Lattice gas on the stacked honeycomb lattice, with V₁, V₂ and V₃′

The infinite stacked honeycomb lattice consists of the integer points (x, y, z) with x − y not divisible by 3, with metric R² = x² + xy + y² + 2z². Each site has an occupation n = 0 or 1, and H = Σ V nᵢnⱼ, counting each pair once, with couplings labelled by symmetry class.

class | R² | example | pairs per site
1 | 1 | (1,0,0) to (0,1,0) | 3/2
2 | 2 | (1,0,0) to (1,0,1) | 1
3′ | 3 | (2,0,0) to (0,1,0), Δz = 0 | 3

Bound the least energy per site E₀ at each density θ from 0 to 1/2, for (V₁, V₂, V₃′) = (20, −17, 4).

With spatial averages θ = ⟨n⟩ and P = ⟨nᵢnⱼ⟩, the energy per site is E = (3/2)V₁P₁ + V₂P₂ + 3V₃′P₃′. An inequality that holds in every state of a small cluster can be averaged over all the cluster's symmetry images. That makes it a linear constraint on these moments in any configuration, periodic or not. Below, a, b, c, … are the values on a cluster's sites, in order, and brackets give the classes of their pairs. Coexisting domains of two structures attain the chord between their points (θ, E). Kanamori's method proves a chord to be E₀ by writing E minus the chord as a sum of nonnegative terms.

For (20, −17, 4), E = 30P₁ − 17P₂ + 12P₃′. A search of periodic cells suggests these structures, with moments (θ, P₁, P₂, P₃′):
I: the empty lattice; (0, 0, 0, 0); E = 0
II: particles only at (0,1,0), (2,1,0), with periods (0,0,1), (2,2,0), (−2,4,0) (8-site cell, space group P6/mmm); (1/4, 0, 1/4, 0); E = −17/4
III: particles only where 2x − 5y ≡ 1, 2, 5, 13, 16, 17 mod 24 (16-site cell, space group Cmmm); (3/8, 0, 3/8, 1/6); E = −35/8
IV: particles only at (0,−4,0), (0,−1,0), (−4,0,0), (4,0,0), (8,0,0), (0,1,0), (2,1,0), (5,1,0), (1,3,0), (1,5,0), (0,7,0), (1,8,0), with periods (0,0,1), (3,3,0), (−6,9,0) (30-site cell, space group Cmmm); (2/5, 0, 2/5, 2/9); E = −62/15
V: particles only at (0,−4,0), (1,−3,0), (−1,−2,0), (2,−2,0), (−3,−1,0), (0,−1,0), (−2,0,0), (2,0,0), (0,1,0), (3,1,0), (5,1,0), (−2,2,0), (1,2,0), (−1,3,0), (2,3,0), (4,3,0), (0,4,0), (1,5,0), (3,5,0), (0,7,0), with periods (0,0,1), (−4,8,0), (9,0,0) (48-site cell, space group Pmma); (5/12, 0, 5/12, 19/72); E = −47/12
VI: particles only at (0,−4,0), (4,−4,0), (7,−4,0), (−4,−3,0), (−2,−3,0), (1,−3,0), (5,−3,0), (−1,−2,0), (2,−2,0), (6,−2,0), (−3,−1,0), (0,−1,0), (3,−1,0), (7,−1,0), (−2,0,0), (4,0,0), (−4,1,0), (0,1,0), (2,1,0), (5,1,0), (−2,2,0), (3,2,0), (6,2,0), (−4,3,0), (−1,3,0), (1,3,0), (4,3,0), (−3,4,0), (2,4,0), (6,4,0), (−2,5,0), (0,5,0), (4,5,0), (7,5,0), (−4,6,0), (2,6,0), (5,6,0), (−3,7,0), (−1,7,0), (3,7,0), (6,7,0), with periods (0,0,1), (12,0,0), (0,12,0) (96-site cell, space group P-62m); (41/96, 0, 41/96, 7/24); E = −361/96
VII: particles only where x − y ≡ 1 mod 3 (2-site cell, space group P-6m2); (1/2, 0, 1/2, 1/2); E = −5/2

On the pair a (1,0,0), b (1,0,1) [in class 2], L₁ = ⟨b(1−a)⟩ = θ − P₂ ≥ 0.
Chord I–II is exact, as E + 17θ = 17L₁ + 30P₁ + 12P₃′ ≥ 0.
On the centred triangle a (1,−1,0), b (1,0,0), c (2,0,0), d (0,1,0) [ab, bc, bd in class 1; ac, ad, cd in 3′], the integer N = a+b+c+d has ⟨N⟩ = 4θ and ⟨N²⟩ = 4θ + 6P₁ + 6P₃′, so (N−1)(N−2) ≥ 0 gives L₂ = 1 − 4θ + 3P₁ + 3P₃′ ≥ 0.
Chord II–III is exact, as E − (−θ − 4) = 17L₁ + 4L₂ + 18P₁ ≥ 0.
On a (2,−2,0), b (0,−1,0), c (1,−1,0), d (3,−1,0), e (1,0,0), f (2,0,0), g (−1,1,0), k (0,1,0), l (2,1,0), m (0,2,0), add these lines, whose means follow the arrows:
  −(a + b + d + g + l + m) − 3(c + f + k) − 5e → −20θ
  3(ce + ef + ek) + 2(ac + bc + df + fl + gk + km) → 21P₁
  ab + ae + be + cf + ck + de + dl + eg + el + em + fk + gm − (ad + bg + lm) → 9P₃′
Over 2¹⁰ states the least sum is −6, so L₃ = 6 − 20θ + 21P₁ + 9P₃′ ≥ 0.
Chord III–IV is exact, as E − ((29/3)θ − 8) = 17L₁ + (4/3)L₃ + 2P₁ ≥ 0.
On (1,0,0), (2,0,0), (0,1,0) [ab, ac in 1; bc in 3′], (a+b+c−1)(a+b+c−2) ≥ 0 gives L₄ = 1 − 3θ + 2P₁ + P₃′ ≥ 0.
Chord IV–V is not proved: E − (13θ − 66/7) = 17L₁ + (6/7)L₃ + (30/7)L₄ + (24/7)P₁ ≥ 0 falls 2/21 short.
Chord V–VI is not proved: E − (15θ − 72/7) = 17L₁ + (4/7)L₃ + (48/7)L₄ + (30/7)P₁ ≥ 0 falls 5/42 short.
Chord VI–VII is not proved: E − ((121/7)θ − 552/49) = 17L₁ + (12/49)L₃ + (480/49)L₄ + (258/49)P₁ ≥ 0 falls 6/49 short, at moments (3/7, 0, 3/7, 2/7) for which no structure was found.

So at chemical potential μ the ground state has θ = 1/4 for −17 < μ < −1 and θ = 3/8 for −1 < μ < 29/3. This leaves out the structures next to an unproved chord. A linear program at fixed θ also bounds E₀, starting from the range that the one-site moment leaves each term alone (Fréchet's inequalities). The table gives its bound at the θ of II, III, IV, V, VI and VII as larger clusters are admitted, and the worst gap there, relative to the 35/4 by which VII beats a random arrangement with the same θ, which has E = 25/4.

θ | 1/4 | 3/8 | 2/5 | 5/12 | 41/96 | 1/2 | gap
each term alone (Fréchet) | −17/4 | −51/8 | −34/5 | −85/12 | −697/96 | −17/2 | 69%
plus L on ≤ 3 sites | −17/4 | −39/8 | −22/5 | −49/12 | −373/96 | −5/2 | 5.7%
plus L on ≤ 4 sites | −17/4 | −35/8 | −22/5 | −49/12 | −373/96 | −5/2 | 3.0%
plus L on ≤ 10 sites | −17/4 | −35/8 | −62/15 | −143/36 | −1115/288 | −5/2 | 1.3%

The searches whose results were kept took 4 s.